Three lower bounds compared for a quadratic-plus-quartic potential in three dimensions

(a) A particle in three dimensions has H = −∇² + V with V = r⁴/10 + r²/2 (ħ²/2m = 1). E₀ is its lowest energy with angular momentum ℓ = 3. Bound E₀ by a solvable potential, by a factorization and by Temple's inequality.
(b) As in (a), with V = r⁴/10 + r².

Bounds are rounded outwards (lower ones down, upper ones up), and energy variances are rounded up. Gaps, percentages and ratios of misses come from the rounded numbers as printed.

(a) Writing ψ = r³Yf(r), with Y a spherical harmonic, makes f a radial function in 9 dimensions, with ∇²f = f″ + 8f′/r and weight r⁸.

The harmonic potential V₀ = 49r²/36 has levels eₙ = (7/6)(4n + 9). Since
  V − V₀ + 15/8 = r⁴/10 − 31r²/36 + 15/8 = (1/10)(r² − 155/36)² + 55/2592 ≥ 0
min–max gives E₀ ≥ 21/2 − 15/8 = 69/8.

For real W(r), integrating ‖f′ + Wf‖² by parts gives H = A†A + U, with A = d/dr + W and U = V + div W − W², where div W = W′ + 8W/r (it is enough to treat f that vanish near r = 0). As A†A ≥ 0, E₀ ≥ inf U, and a number lies under U if the difference can be written with no negative term. With W = br² + ar, U = (1/10 − b²)r⁴ − 2abr³ + (1/2 − a²)r² + 10br + 9a, and inf U is largest near a = 0.981 and b = 0.0889. For W = 3r²/40 + r,
  div W = 3r/4 + 9 and W² = 9r⁴/1600 + 3r³/20 + r²
  U = 151r⁴/1600 − 3r³/20 − r²/2 + 3r/4 + 9
  U − 44/5 = 151r⁴/1600 − 3r³/20 − r²/2 + 3r/4 + 1/5 = (r − 2)²(151r²/1600 + 91r/400 + 1/100) + (9/400)(r − 8/3)² ≥ 0
so E₀ ≥ 44/5 = 8.8.

Let E₁ be the next level in this sector. The harmonic potential V₀ = 16r²/9 has levels eₙ = (4/3)(4n + 9). Since
  V − V₀ + 33/8 = r⁴/10 − 23r²/18 + 33/8 = (1/10)(r² − 115/18)² + 7/162 ≥ 0
min–max gives E₁ ≥ 52/3 − 33/8 = 317/24 > 13. If E₁ ≥ ρ, then (H − E₀)(H − ρ) ≥ 0, so a state of mean energy η < ρ and variance σ² gives Temple's bounds η − σ²/(ρ − η) ≤ E₀ ≤ η.

For f = (1 + 2r²/5)φ with φ = e^(−3r²/4), (H − 9)f = (r⁶/25 − 3r⁴/5 + 49r²/20 − 27/10)φ. Averaging over the normalized φ², ⟨rⁿ⁺²⟩/⟨rⁿ⟩ = (n + 9)/3, so ⟨r²⟩ = 3, ⟨r⁴⟩ = 11, ⟨r⁶⟩ = 143/3, ⟨r⁸⟩ = 715/3, ⟨r¹⁰⟩ = 12155/9 and ⟨r¹²⟩ = 230945/27. Then
  ‖f‖² = ⟨4r⁴/25 + 4r²/5 + 1⟩ = 44/25 + 12/5 + 1 = 129/25
  (f, (H − 9)f) = ⟨2r⁸/125 − r⁶/5 + 19r⁴/50 + 137r²/100 − 27/10⟩ = 286/75 − 143/15 + 209/50 + 411/100 − 27/10 = −13/100
  ‖(H − 9)f‖² = ⟨r¹²/625 − 6r¹⁰/125 + 139r⁸/250 − 789r⁶/250 + 3697r⁴/400 − 1323r²/100 + 729/100⟩ = 46189/3375 − 4862/75 + 19877/150 − 37609/250 + 40667/400 − 3969/100 + 729/100 = 2201/10800
so η = 9 + (−13/100)/(129/25) = 4631/516 and σ² = (2201/10800)/(129/25) − (13/516)² < 0.0389. Thus E₀ ≥ 4631/516 − 0.0389/(13 − 4631/516) > 8.9651.

So 8.9651 ≤ E₀ ≤ 8.9749, a gap of 0.11% of the height above the bottom of the well. Numerically (uncertified) E₀ ≈ 8.97212. On the same scale the lower bounds 8.6250, 8.8000 and 8.9651 miss it by 3.9%, 1.9% and 0.078%, and the upper by 0.031%. Here Temple's inequality comes 0.17212/0.00702 ≈ 25 times closer than the factorization.

(b) The harmonic potential V₀ = 16r²/9 has levels eₙ = (4/3)(4n + 9). Since
  V − V₀ + 121/80 = r⁴/10 − 7r²/9 + 121/80 = (1/10)(r² − 35/9)² + 1/6480 ≥ 0
min–max gives E₀ ≥ 12 − 121/80 = 839/80.

With W = br² + ar, U = (1/10 − b²)r⁴ − 2abr³ + (1 − a²)r² + 10br + 9a, and inf U is largest near a = 1.18 and b = 0.0734. For W = 3r²/50 + 6r/5,
  div W = 3r/5 + 54/5 and W² = 9r⁴/2500 + 18r³/125 + 36r²/25
  U = 241r⁴/2500 − 18r³/125 − 11r²/25 + 3r/5 + 54/5
  U − 53/5 = (r − 15/8)²(241r²/2500 + 87r/400 + 27/1280) + (1/64)(r − 219/80)² + 7/800 ≥ 0
so E₀ ≥ 53/5 = 10.6.

The harmonic potential V₀ = 9r²/4 has levels eₙ = (3/2)(4n + 9). Since
  V − V₀ + 125/32 = r⁴/10 − 5r²/4 + 125/32 = (1/10)(r² − 25/4)² ≥ 0
min–max gives E₁ ≥ 39/2 − 125/32 = 499/32 > 31/2.

For f = φ = e^(−11r²/16), (H − 99/8)f = (r⁴/10 − 57r²/64)φ. Averaging over the normalized φ², ⟨rⁿ⁺²⟩/⟨rⁿ⟩ = 4(n + 9)/11, so ⟨r²⟩ = 36/11, ⟨r⁴⟩ = 144/11, ⟨r⁶⟩ = 7488/121 and ⟨r⁸⟩ = 449280/1331. Then
  (f, (H − 99/8)f) = ⟨r⁴/10 − 57r²/64⟩ = 72/55 − 513/176 = −1413/880
  ‖(H − 99/8)f‖² = ⟨r⁸/100 − 57r⁶/320 + 3249r⁴/4096⟩ = 22464/6655 − 6669/605 + 29241/2816 = 932337/340736
so η = 99/8 − 1413/880 = 9477/880 and σ² = 932337/340736 − (1413/880)² < 0.159. Thus E₀ ≥ 9477/880 − 0.159/(31/2 − 9477/880) > 10.735.

So 10.735 ≤ E₀ ≤ 10.770, a gap of 0.33% of the height above the bottom of the well. Numerically (uncertified) E₀ ≈ 10.7542. On the same scale the lower bounds 10.487, 10.600 and 10.735 miss it by 2.5%, 1.4% and 0.18%, and the upper by 0.15%. Here Temple's inequality comes 0.1542/0.0192 ≈ 8.0 times closer than the factorization.